Stark shift of singlet HPbCl at 15 kV/cm

Treat singlet HPbCl as a rigid rotor with principal axes a, b and c, ignoring nuclear spin. Its calculated dipole (B3LYP/def2-TZVPPD) is 3.78 D along the a axis and 1.07 D along the b axis. With no angular momentum about the field, a state is a function of the field's direction n = (x, y, z) in the frame (a, b, c). In GHz, with its rounded rotational constants, a coupling of 0.5034 per D·kV/cm and L = −i n×∇ on the unit sphere,

H = 146 L_x² + 2.71 L_y² + 2.661 L_z² − 28.5x − 8.1y.

Bound its lowest eigenvalue E, and how well 15 kV/cm orients the dipole. All claims are about this model, not about experiment.

Bounds, including derived ones and any figure marked "at least", are rounded outwards (lower ones down, upper ones up), and the field term's minimum is rounded down. Gaps and percentages come from the printed bounds.

The field term alone gives E ≥ −29.6288. To use the kinetic energy, take Barta's bound E ≥ min Hψ/ψ with ψ = exp(k·n). The linear part of this local energy is (5.371k_x − 28.5)x + (148.661k_y − 8.1)y, when k_z = 0, and the rest is −146(n×k)_x² − 2.71(n×k)_y² − 2.661(n×k)_z². Cancelling the linear part, with k ≈ (5.31, 0.0545, 0), proves E ≥ −76.8, worse than before. The better choice k = (2, 0.051, 0) has

Hψ/ψ ≈ −17.758x − 0.5183y − 0.0069x² + 0.5428xy − 10.644y² − 11.2197z².

Add 11.22(x² + y² + z² − 1), which is zero, and complete the squares:

11.21(x + 0.02421y − 0.7918)² + 0.5694(y − 0.07766)² + 0.000254z² − 18.2542.

Done in exact fractions, this gives E ≥ −18.255.

From above, k = (2.3, 0.05, 0) has |⟨n⟩| = coth 2|k| − 1/(2|k|) = 0.7828617, with |k| = 2.300543, and energy (0.7828617/2.300543)(2.6855·2.3² + 74.3305·0.05² − 28.5·2.3 − 8.1·0.05). Hence E ≤ −17.546.

For a convergent ladder, keep the spherical harmonics up to J, and within the rest replace the field term by its minimum, about −29.6288. That lowers H and leaves only shell J + 1 coupled; higher shells lie above 2.661(J + 2)(J + 3) − 29.6288. At J = 0 the coupled levels solve E = −28.5²/[3(−24.26 − E)] − 8.1²/[3(119.03 − E)], the rest of shell 1 lies at 119.08, and the bound is the least of all these.

J | lower | Ritz (upper) | gap/|E| | time
0 | −33 | 0 | 188% | 5 ms
1 | −25 | −14 | 63% | 5 ms
2 | −18.4 | −17.1 | 7.4% | 6 ms
3 | −17.611 | −17.557 | 0.31% | 8 ms
4 | −17.5883 | −17.5869 | 0.0080% | 9 ms
5 | −17.587883 | −17.587862 | 0.00012% | 10 ms
6 | −17.587879 | −17.587878 | 5.7×10⁻⁶% | 10 ms

So the exponentials miss E by 3.8% from below and 0.24% from above, and the ladder passes them at J = 3 and J = 3. Second-order perturbation theory, −(28.5²/5.371 + 8.1²/148.661)/3 = −50.6, is too low by at least 32. Harmonic libration about the field, with quanta 12.56 and 28.20, gives half their sum less 29.6288, or −9.25, too high by at least 8.3. Taken alone, the dipole along a gives [−17.515, −17.514] and the dipole along b gives [−0.14726, −0.14725]; their sum is too low by at least 0.073.

E is concave in the field, and its slope against the relative field is −√(28.5² + 8.1²)⟨cos⟩, for the angle between dipole and field. At 14.85 and 15.15 kV/cm it is at least −17.36403 and −17.81205, against at most −17.58787 midway. So (−17.36403 + 17.58787)/0.01 ≤ √(28.5² + 8.1²)⟨cos⟩ ≤ (−17.58787 + 17.81205)/0.01, and for singlet HPbCl ⟨cos⟩ lies in [0.7554, 0.7567]. The last Ritz state has ⟨n⟩ = (0.781, 0.018, 0), uncertified, for a dipole along (0.962, 0.273, 0). The next eigenvalue of this H, 5.371 above E without a field, lies in [3.940615, 3.940632] by the last row's matrices, which is 21.5284 to 21.5286 above it.

Gaps and ratios use the printed bounds unless stated. Intermediate decimals and uncertified values are each rounded from full precision. The comparisons with E use the table's best bounds, which are tighter than the worked exponentials'.